W²³⁺ with a weaker or stronger exclusion principle

W²³⁺ (antimony-like tungsten) has 51 electrons and a fixed nucleus, with H = Σᵢ(−½∇ᵢ² − 74/rᵢ) + W (continuum, nonrelativistic, atomic units), where W sums 1/rᵢⱼ over 1275 pairs. Suppose that the electrons were fermions with g spin states: g = 2 is the real case, and g = 51 has the same lowest energy as bosons. Bound the lowest energy E(g) for g = 1, 2, 3, 5, 8 and 51.

Bounds on energies and on their ratios are rounded outwards (lower ones down, upper ones up). Gaps and percentages come from the printed numbers.

Without W, shell n holds gn² particles at −2738/n²:

g | shell populations | Σ 1/(2n²) | E(g) ≥
1 | 1, 4, 9, 16, 21 | 121/50 | −13252
2 | 2, 8, 18, 23 | 119/32 | −20364
3 | 3, 12, 27, 9 | 153/32 | −26183
5 | 5, 20, 26 | 58/9 | −35290
8 | 8, 32, 11 | 155/18 | −47155
51 | 51 | 51/2 | −139638

Smearing the 51 electrons to Gaussians of width s lowers their repulsion, and their difference from a screening charge (charges q shaped like exp(−r²/a²)) has a positive Coulomb energy. Dropping that square gives Onsager's inequality W ≥ Σᵢu(rᵢ) − D, with u(r) = maxₛ[Σq erf(r/√(a² + s²))/r − 1/(√(2π)s)] and D = ΣΣqq′/√(π(a² + a′²)). That leaves independent electrons, whose lowest levels we add up. This holds for every g, with g(2l + 1) places in each level of −½∇² − 74/r + u.

For g = 1, (q, a) = (1.9, 0.033), (5.7, 0.092), (15.7, 0.23), (27.7, 0.6) gives D ≤ 2955.79 and, per electron, the lower bounds 1s −2511.84, 2s −493.83, 2p³ −486.24, 3s −156.13, 3p³ −151.66, 3d⁵ −142.84, 4s −59.91, 4p³ −57.45, 4d⁵ −52.62, 4f⁷ −45.73, 5s −27.40, 5p³ −26.13, 5d⁵ −23.68, 5f⁷ −20.29, 5g⁵ −16.23, so E(1) ≥ −7052.54 − 2955.79 ≥ −10009. Hartree–Fock for 1s 2s 2p³ 3s 3p³ 3d⁵ 4s 4p³ 4d⁵ 4f⁷ 5s 5p³ 5d⁵ 5f⁷ 5g⁵ gives E(1) ≤ −9884.

For g = 2, (q, a) = (1.7, 0.02), (5.5, 0.056), (15.8, 0.14), (27.8, 0.39) gives D ≤ 4587.68 (the unrounded sum of self-energies near 57.6, 216, 711, 791 and cross terms near 177, 214, 137, 650, 438, 1196) and, per electron, the lower bounds 1s² −2393.90, 2s² −420.10, 2p⁶ −405.36, 3s² −117.96, 3p⁶ −110.87, 3d¹⁰ −97.26, 4s² −43.41, 4p⁶ −40.30, 4d¹⁰ −34.54, 4f⁵ −27.00, so E(2) ≥ −10742.92 − 4587.68 ≥ −15331. Hartree–Fock for [Kr] 4d¹⁰ 4f⁵ gives E(2) ≤ −15067.

For g = 3, (q, a) = (2.3, 0.017), (9.3, 0.057), (25.8, 0.17), (13.5, 0.42) gives D ≤ 6057.34 and, per electron, the lower bounds 1s³ −2297.27, 2s³ −367.63, 2p⁹ −346.95, 3s³ −95.71, 3p⁹ −87.06, 3d¹⁵ −70.85, 4s³ −37.28, 4p⁶ −34.06, so E(3) ≥ −13566.87 − 6057.34 ≥ −19625. Hartree–Fock for 1s³ 2s³ 2p⁹ 3s³ 3p⁹ 3d¹⁵ 4s³ 4p⁶ gives E(3) ≤ −19235.

For g = 5, (q, a) = (2.4, 0.013), (4.1, 0.032), (15.4, 0.07), (28.6, 0.22) gives D ≤ 8153.39 and, per electron, the lower bounds 1s⁵ −2157.88, 2s⁵ −310.26, 2p¹⁵ −280.53, 3s⁵ −78.17, 3p¹⁵ −68.50, 3d⁶ −52.14, so E(5) ≥ −18279.84 − 8153.39 ≥ −26434. Hartree–Fock for 1s⁵ 2s⁵ 2p¹⁵ 3s⁵ 3p¹⁵ 3d⁶ gives E(5) ≤ −25840.

For g = 8, (q, a) = (3.4, 0.012), (5.1, 0.027), (27.5, 0.077), (14.8, 0.24) gives D ≤ 11417.45 and, per electron, the lower bounds 1s⁸ −1983.55, 2s⁸ −243.91, 2p²⁴ −205.06, 3s⁸ −65.40, 3p³ −55.46, so E(8) ≥ −23430.70 − 11417.45 ≥ −34849. Hartree–Fock for 1s⁸ 2s⁸ 2p²⁴ 3s⁸ 3p³ gives E(8) ≤ −33959.

For g = 51, (q, a) = (1.2, 0.0056), (11.8, 0.012), (26.7, 0.023), (11.2, 0.044) gives D ≤ 45080.01 (the unrounded sum of self-energies near 103, 4629, 12365, 1137 and cross terms near 1207, 1527, 342, 13704, 3270, 6796) and, per electron, the lower bounds 1s⁵¹ −911.94, so E(51) ≥ −46508.94 − 45080.01 ≥ −91589. Hartree–Fock for 1s⁵¹ gives E(51) ≤ −87810. By hand, 51 copies of exp(−ζr) with ζ = 74 − 5 × 50/16 = 58.375 give −51ζ²/2 ≤ −86894.

Each gap, split by evaluating the steps in the determinant, against its exchange and self-interaction energy X (uncertified):

g | gap | gap/upper bound's size | smearing loss | dropped square | the rest | X | gap/X
1 | 125 | 1.3% | 46 | 78 | 1 | 222 | 0.56
2 | 264 | 1.8% | 116 | 145 | 3 | 278 | 0.95
3 | 390 | 2.0% | 174 | 212 | 4 | 320 | 1.2
5 | 594 | 2.3% | 265 | 323 | 6 | 375 | 1.6
8 | 890 | 2.6% | 390 | 492 | 8 | 447 | 2.0
51 | 3779 | 4.3% | 1486 | 2260 | 33 | 892 | 4.2

Thomas–Fermi theory would make E proportional to g^(2/3), which ratios of the bounds can test.

g | (g/2)^(2/3) | E(g)/E(2), certified | that scaling is
1 | 0.630 | 0.644 to 0.665 | too small
3 | 1.310 | 1.254 to 1.303 | too large
5 | 1.842 | 1.685 to 1.755 | too large
8 | 2.520 | 2.215 to 2.313 | too large
51 | 8.664 | 5.727 to 6.079 | too large

So the exclusion principle costs W²³⁺ between 72479 and 76522 hartree.